Heat-bath dynamics of the paths of a 4-state Markov chain

A doubly infinite sequence of the letters a, b, c, d is a stationary Markov chain, whose transition matrix is [[2,2,1,1], [3,1,2,0], [1,2,1,2], [1,2,2,1]]/6. At rate 1 each site is redrawn given all the others. Bound the generator's gap Δ in equilibrium.

All bounds are rounded outwards (lower ones down, upper ones up). The percentage width comes from the printed bounds, as does the percentage after “at least”, which is rounded down.

Minus the generator is H = Σhᵢ, with projectors hᵢ = 1 − (conditional average over site i). In each context, with a dot for that site, the odds of a:b:c:d are
4:6:1:1 in a·a
2:1:1:1 in a·b
2:4:1:2 in a·c
2:0:2:1 in a·d
6:3:2:0 in b·a
6:1:4:0 in b·b
3:2:2:0 in b·c
3:0:4:0 in b·d
2:6:1:2 in c·a
1:1:1:2 in c·b
1:4:1:4 in c·c
1:0:2:2 in c·d
2:6:2:1 in d·a
1:1:2:1 in d·b
1:4:2:2 in d·c
1:0:4:1 in d·d
The moves connect all fillings of 2 or more sites, so only constants are invariant.

Path coupling gives Δ ≥ κ if a one-site difference between two copies always heals faster, by κ, than it spreads. The same update rule extends to forbidden configurations, so the copies may pass through those. The difference heals at rate 1, and spreads at the total variation by which it shifts a neighbour's law. When the site beyond is a, b, c, d, that is:
difference | left | right | worst total
a/b | 3/10, 2/11, 19/55, 19/55 | 41/132, 17/55, 8/21, 1/5 | 839/1155
a/c | 1/6, 9/77, 5/22, 17/99 | 5/33, 1/5, 8/45, 1/5 | 47/110
a/d | 1/2, 30/77, 6/11, 37/66 | 5/33, 1/5, 1/9, 4/15 | 91/110
b/c | 4/15, 15/77, 1/5, 4/15 | 5/11, 28/55, 18/35, 2/5 | 82/105
b/d | 1/5, 16/77, 1/5, 4/15 | 4/11, 19/55, 8/21, 11/42 | 68/105
c/d | 7/15, 2/7, 2/5, 1/2 | 1/11, 1/5, 8/45, 4/15 | 23/30
So κ = 1 − 91/110 = 19/110.

On 2 free sites (in parentheses) between fixed ones, the slowest blocks of H are
a(15 fillings, from aa)b: eigenvalues 0, 0.570, 0.840, 0.936, 1.06, …
a(15 fillings, from aa)c: eigenvalues 0, 0.559, 0.880, 0.918, 1.08, …
a(11 fillings, from aa)d: eigenvalues 0, 0.607, 0.819, 1, 1.18, …
b(11 fillings, from aa)b: eigenvalues 0, 0.621, 0.896, 1, 1.10, …
c(15 fillings, from aa)a: eigenvalues 0, 0.603, 0.869, 0.940, 1.06, …
c(15 fillings, from aa)b: eigenvalues 0, 0.560, 0.823, 0.944, 1.06, …
c(15 fillings, from aa)c: eigenvalues 0, 0.552, 0.862, 0.931, 1.07, …
c(11 fillings, from aa)d: characteristic polynomial x(5x − 4)(x − 1)(5x − 6)(x − 2)⁵(1925x² − 3850x + 1623), eigenvalues 0, 0.604, 4/5, 1, 6/5, …
d(15 fillings, from aa)a: eigenvalues 0, 0.583, 0.887, 0.936, 1.06, …
d(15 fillings, from aa)b: eigenvalues 0, 0.523, 0.851, 0.941, 1.06, …
d(15 fillings, from aa)c: eigenvalues 0, 0.520, 0.885, 0.925, 1.07, …
d(11 fillings, from aa)d: eigenvalues 0, 0.560, 0.834, 1, 1.17, …

A short certificate, checked exactly, is M = {h₁,h₂} + ΣᵢΣ_P aᵢ(P) Pᵢ ≥ 0, where h = ΣP, with one projector P for each context:
context | a₁, a₂ | 1 − Σa
a·a, c·a | 0.55, 0.3 | 0.15
a·b, c·d | 0.35, 0.5 | 0.15
a·c | 0.3, 0.55 | 0.15
a·d, b·b, c·b, c·c | 0.4, 0.45 | 0.15
b·a, b·c | 0.25, 0.6 | 0.15
b·d | 0.8, 0.05 | 0.15
d·a, d·d | 0.57, 0.28 | 0.15
d·b, d·c | 0.45, 0.4 | 0.15
The anticommutators have total weight 1 at distance 1, as in H², and farther terms commute and have products ≥ 0. So the translates of M add up to at most H² − 0.15H, and Δ ≥ 0.15.

The transfer matrix on a, b, c, d is [[2,2,1,1], [3,1,2,0], [1,2,1,2], [1,2,2,1]]/6. From (6x + 1)²(6x − 1)(x − 1) = 0 its top eigenvalue is 1, with left vector (77, 70, 59, 39) and right (1, 1, 1, 1). So P(aa) = 11/105, P(ab) = 11/105, P(ac) = 11/210, P(ad) = 11/210, P(ba) = 1/7, P(bb) = 1/21, P(bc) = 2/21, P(ca) = 59/1470, P(cb) = 59/735, P(cc) = 59/1470, P(cd) = 59/735, P(da) = 13/490, P(db) = 13/245, P(dc) = 13/245, P(dd) = 13/490.

Upper bounds. A test function Σₓe^(ikx)uₓ gives Δ ≤ f/S, its Dirichlet form over its variance, per site. Below, [w] is 1 where the string w occurs and 0 elsewhere. For u = [ba] at k = π, f sums probability × rate × |change|² over one direction of each move that contributes: a(b→a)a 11/210 × 1/3 × 1; a(c→b)a 11/1260 × 1/2 × 1; a(d→b)a 11/1260 × 1/2 × 1; b(b→a)a 1/42 × 6/11 × 4; b(b→a)b 1/126 × 6/11 × 1; b(b→a)c 1/63 × 3/7 × 1; b(c→a)a 1/63 × 6/11 × 1; b(c→a)b 2/63 × 6/11 × 1; b(c→a)c 1/63 × 3/7 × 1; b(c→a)d 2/63 × 3/7 × 1; b(c→b)a 1/63 × 3/11 × 1; c(b→a)a 59/1470 × 2/11 × 1; c(c→b)a 59/8820 × 6/11 × 1; c(d→b)a 59/4410 × 6/11 × 1; d(b→a)a 13/490 × 2/11 × 1; d(c→b)a 13/1470 × 6/11 × 1; d(d→b)a 13/2940 × 6/11 × 1. S is the Fourier sum of the covariances at all distances, and both come from unrounded values. The best few distinct bounds from each length of string, with k the best multiple of π/2 or π/3 for each u:
u | mean | covariance at distance 0, 1, … | k | S | f | Δ ≤
[b] | 2/7 | 10/49, −5/147, 5/882 | π | 2/7 | 0.1694 | 0.593
[a] − [b] | 1/35 | 734/1225, −353/3675, 367/22050 | π | 1018/1225 | 0.518 | 0.624
[b] − [c] | 11/245 | 0.525, −0.0898, 0.0297 | π | 0.777 | 0.419 | 0.540
[c] − [d] | 4/49 | 0.393, −0.0733, 0.0135 | π | 702/1225 | 0.342 | 0.597
[ab] | 11/105 | 0.0938, −121/11025, 143/22050 | π | 286/2205 | 0.134 | 1.04
[ba] | 1/7 | 6/49, −1/49, 1/294 | π | 6/35 | 0.1703 | 0.994
Optimizing u on 2, 3, 4 sites (11, 41, 153 parameters, 0.1 s) gives Δ ≤ 0.4288, 0.42743, 0.42740 at k = π.

Lower bounds. Let εₘ be the least nonzero level of m consecutive terms with the worst fixed boundary. Terms more than 1 apart commute, so their products are ≥ 0, and ‖h‖ ≤ 1. Squaring the block and adding its translates, as Knabe did, then gives Δ ≥ (mεₘ − 1)/(m − 1). Gosset and Mozgunov's weights j(m + 1 − j) on the terms give (25/21)(ε₄ − 1/5) at m = 4. More flexibly, a semidefinite program makes Σᵢⱼhᵢhⱼ/(m − |i − j|) − γΣhᵢ/m + Y⊗1 − 1⊗Y ≥ 0 on the block, where Y acts on the excited states of m − 1 terms, within each class of strings that they connect. Over all translates Y cancels and only distant products are missing, so H² ≥ γH and Δ ≥ γ.
m | largest matrix | εₘ ≥ | that boundary | Knabe | Gosset–Mozgunov | unknowns in Y | γ | seconds
2 | 15 | 0.5202 | d…c | 0.0404 | 0.0404 | 73 | 0.409 | 0.1
3 | 56 | 0.4874 | d…c | 0.2311 | 0.260 | 1303 | 0.42676 | 1
4 | 209 | 0.4640 | d…c | 0.285 | 11/35 | – | not run | 0.2

What mattered at m = 3. Each version of that inequality is limited by a worst block state (uncertified), whose products at distance 0, 1, … add up to about the best γ, in units of its energy. With Y = 0 it has 31, 50, 19% of its energy on successive terms, whereas Y forces equal shares.
version | % of its energy in the leading contexts | products by distance | γ
Y = 0 | d·c: 17, d·a: 14, d·b: 12, c·c: 9, the rest: 48 | 1.000, −0.769, 0.003 | 0.233
no products beyond distance 1 | a·a: 11, a·b: 9, b·a: 9, a·c: 8, the rest: 63 | 1.000, −0.585 | 0.414
full | a·a: 12, a·b: 10, b·a: 9, a·c: 8, the rest: 61 | 1.000, −0.577, 0.003 | 0.42676

So 0.42676 ≤ Δ ≤ 0.42740, a width of 0.15% of the upper bound. The level ε₄ exceeds Δ by at least 8.5%.